Bottom of the lowest band, from local energies, in a triclinic lattice with space group P1

A particle in the infinite continuum has H = −∇² + V, where

V = 0.1 C₁ + 0.1 C₂ + 0.1 C₃ − 0.1 C₄
C₁ = cos x
C₂ = cos y
C₃ = cos z
C₄ = sin(x − y)

The coordinates are the phases bᵢ·r of the cell's reciprocal basis, so ∇² = ∂x² + 0.5∂x∂y + 0.25∂x∂z + 1.25∂y² + 0.75∂y∂z + 1.5∂z², with energies in units of ħ²b₁²/2m. Reciprocal vectors G = (h, j, l) have integer entries, and |G|² = h² + 0.5hj + 0.25hl + 1.25j² + 0.75jl + 1.5l². Bound the least energy E₀, which is measured from V's mean.

Bounds are rounded outwards (lower ones down, upper ones up). Percentages come from the printed numbers.

Term by term V ≥ −(0.1×1 + 0.1×1 + 0.1×1 + 0.1×1) = −0.4, and subdividing the cell proves V ≥ v = −0.36. To improve on E₀ ≥ −0.36, write H = (∇ + ∇S)†·(∇ + ∇S) + ε, with S real and periodic. Here ε = V + ∇²S − |∇S|² is the local energy of exp(−S). The first term is nonnegative and annihilates exp(−S), so min ε ≤ E₀ ≤ max ε (Barta).

Build S from C₁, C₂, C₃ and C₄. Each symmetrized wave C below has −∇²C = tC, so its coefficient in ∇Cᵢ·∇Cⱼ is that in CᵢCⱼ times (tᵢ + tⱼ − t)/2.

wave | t | size at most
C₁ | 1 | 1
C₂ | 1.25 | 1
C₃ | 1.5 | 1
C₄ | 1.75 | 1
C₅ = sin x | 1 | 1
C₆ = sin y | 1.25 | 1
C₇ = cos(x − y) | 1.75 | 1
C₈ = cos(y − z) | 2 | 1
C₉ = cos(x − z) | 2.25 | 1
C₁₀ = cos(x + y) | 2.75 | 1
C₁₁ = cos(x + z) | 2.75 | 1
C₁₂ = sin(x − y + z) | 2.75 | 1
C₁₃ = cos(y + z) | 3.5 | 1
C₁₄ = sin(x − y − z) | 3.75 | 1
C₁₅ = cos 2x | 4 | 1
C₁₆ = sin(2x − y) | 4.25 | 1
C₁₇ = sin(x − 2y) | 5 | 1
C₁₈ = cos 2y | 5 | 1
C₁₉ = cos 2z | 6 | 1
C₂₀ = cos(2x − 2y) | 7 | 1

C₁² = 1/2 + (1/2) C₁₅, so |∇C₁|² = 1/2 − (1/2) C₁₅
C₁C₂ = (1/2) C₇ + (1/2) C₁₀, so ∇C₁·∇C₂ = (1/8) C₇ − (1/8) C₁₀
C₁C₃ = (1/2) C₉ + (1/2) C₁₁, so ∇C₁·∇C₃ = (1/16) C₉ − (1/16) C₁₁
C₁C₄ = −(1/2) C₆ + (1/2) C₁₆, so ∇C₁·∇C₄ = −(3/8) C₆ − (3/8) C₁₆
C₂² = 1/2 + (1/2) C₁₈, so |∇C₂|² = 5/8 − (5/8) C₁₈
C₂C₃ = (1/2) C₈ + (1/2) C₁₃, so ∇C₂·∇C₃ = (3/16) C₈ − (3/16) C₁₃
C₂C₄ = (1/2) C₅ + (1/2) C₁₇, so ∇C₂·∇C₄ = (1/2) C₅ − (1/2) C₁₇
C₃² = 1/2 + (1/2) C₁₉, so |∇C₃|² = 3/4 − (3/4) C₁₉
C₃C₄ = (1/2) C₁₂ + (1/2) C₁₄, so ∇C₃·∇C₄ = (1/8) C₁₂ − (1/8) C₁₄
C₄² = 1/2 − (1/2) C₂₀, so |∇C₄|² = 7/8 + (7/8) C₂₀

For S = s₁C₁ + s₂C₂ + s₃C₃ + s₄C₄, ε has mean −0.5 s₁² − 0.625 s₂² − 0.75 s₃² − 0.875 s₄², and its terms include C₁ times 0.1 − s₁, C₂ times 0.1 − 1.25 s₂, C₃ times 0.1 − 1.5 s₃ and C₄ times −0.1 − 1.75 s₄.

The coefficients 0.1, 0.08, 1/15 and −2/35 would make ∇²S cancel V. Tuned for a term-by-term estimate, S = 0.1 C₁ + 0.08 C₂ + 0.067 C₃ − 0.057 C₄ gives
ε = −0.015209625 − 0.0005 C₃ − 0.00025 C₄ + 0.00456 C₅ − 0.004275 C₆ − 0.002 C₇ − 0.00201 C₈ − 0.0008375 C₉ + 0.002 C₁₀ + 0.0008375 C₁₁ + 0.00095475 C₁₂ + 0.00201 C₁₃ − 0.00095475 C₁₄ + 0.005 C₁₅ − 0.004275 C₁₆ − 0.00456 C₁₇ + 0.004 C₁₈ + 0.00336675 C₁₉ − 0.002842875 C₂₀.
The waves add up to at most 0.04524 in size, so E₀ ≥ −0.0605.

Tuned for the true minimum, S = 0.089 C₁ + 0.07 C₂ + 0.065 C₃ − 0.058 C₄ gives
ε = −0.01313525 + 0.011 C₁ + 0.0125 C₂ + 0.0025 C₃ + 0.0015 C₄ + 0.00406 C₅ − 0.0038715 C₆ − 0.0015575 C₇ − 0.00170625 C₈ − 0.000723125 C₉ + 0.0015575 C₁₀ + 0.000723125 C₁₁ + 0.0009425 C₁₂ + 0.00170625 C₁₃ − 0.0009425 C₁₄ + 0.0039605 C₁₅ − 0.0038715 C₁₆ − 0.00406 C₁₇ + 0.0030625 C₁₈ + 0.00316875 C₁₉ − 0.0029435 C₂₀.
At (3π/2, π/2, π/2), ε ≈ −0.0429, and subdivision proves −0.0445 ≤ ε ≤ 0.024 everywhere.

Since min ε is concave in S, it can be maximized numerically, and then proved by subdivision. The listed waves join S in order of their terms' sizes in the last ε above. The shortfall is measured from the upper end of −0.015173 ≤ E₀ ≤ −0.015172, which Ritz's method and a Schur complement give in 465 fully symmetric functions (the ground state is positive, so it has that symmetry).

waves in S | rounded coefficients of C₁, C₂, C₃, C₄ | E₀ ≥ | relative shortfall | time
C₁, C₂, C₃ and C₄ | 0.089, 0.069, 0.065, −0.058 | −0.0445 | 193% | 0.1 s
+ C₅, C₁₇ | 0.091, 0.076, 0.065, −0.057 | −0.0407 | 168% | 0.2 s
+ C₆, C₁₅, C₁₆ | 0.100, 0.077, 0.065, −0.057 | −0.0307 | 102% | 0.1 s
+ C₈, C₁₃, C₁₈, C₁₉, C₂₀ | 0.099, 0.080, 0.067, −0.057 | −0.0190 | 25% | 0.2 s
+ C₇, C₉, C₁₀, C₁₁, C₁₂, C₁₄ | 0.100, 0.080, 0.067, −0.057 | −0.0166 | 9.4% | 0.3 s
+ 20 more from the previous row's ε | 0.100, 0.080, 0.067, −0.057 | −0.01611 | 6.2% | 1.1 s

The dual of the first row minimizes the energy over densities subject only to the uncertainty relation ⟨−∇²⟩ ≥ (1/4) ⟨C₁⟩²/⟨1/2 − (1/2) C₁₅⟩ and those for other mixtures of C₁, C₂, C₃ and C₄. These means are uncertified:

mean of | relaxed density | ground state
C₁ | −0.19 | −0.10
C₂ | −0.22 | −0.08
C₃ | −0.16 | −0.07
C₄ | 0.25 | 0.06
−∇² | 0.039 | 0.015

Second-order perturbation theory gives −0.1²×(1/2)/1 − 0.1²×(1/2)/1.25 − 0.1²×(1/2)/1.5 − 0.1²×(1/2)/1.75 ≈ −0.0151905, which is provably too low, by about 0.12% of |E₀|.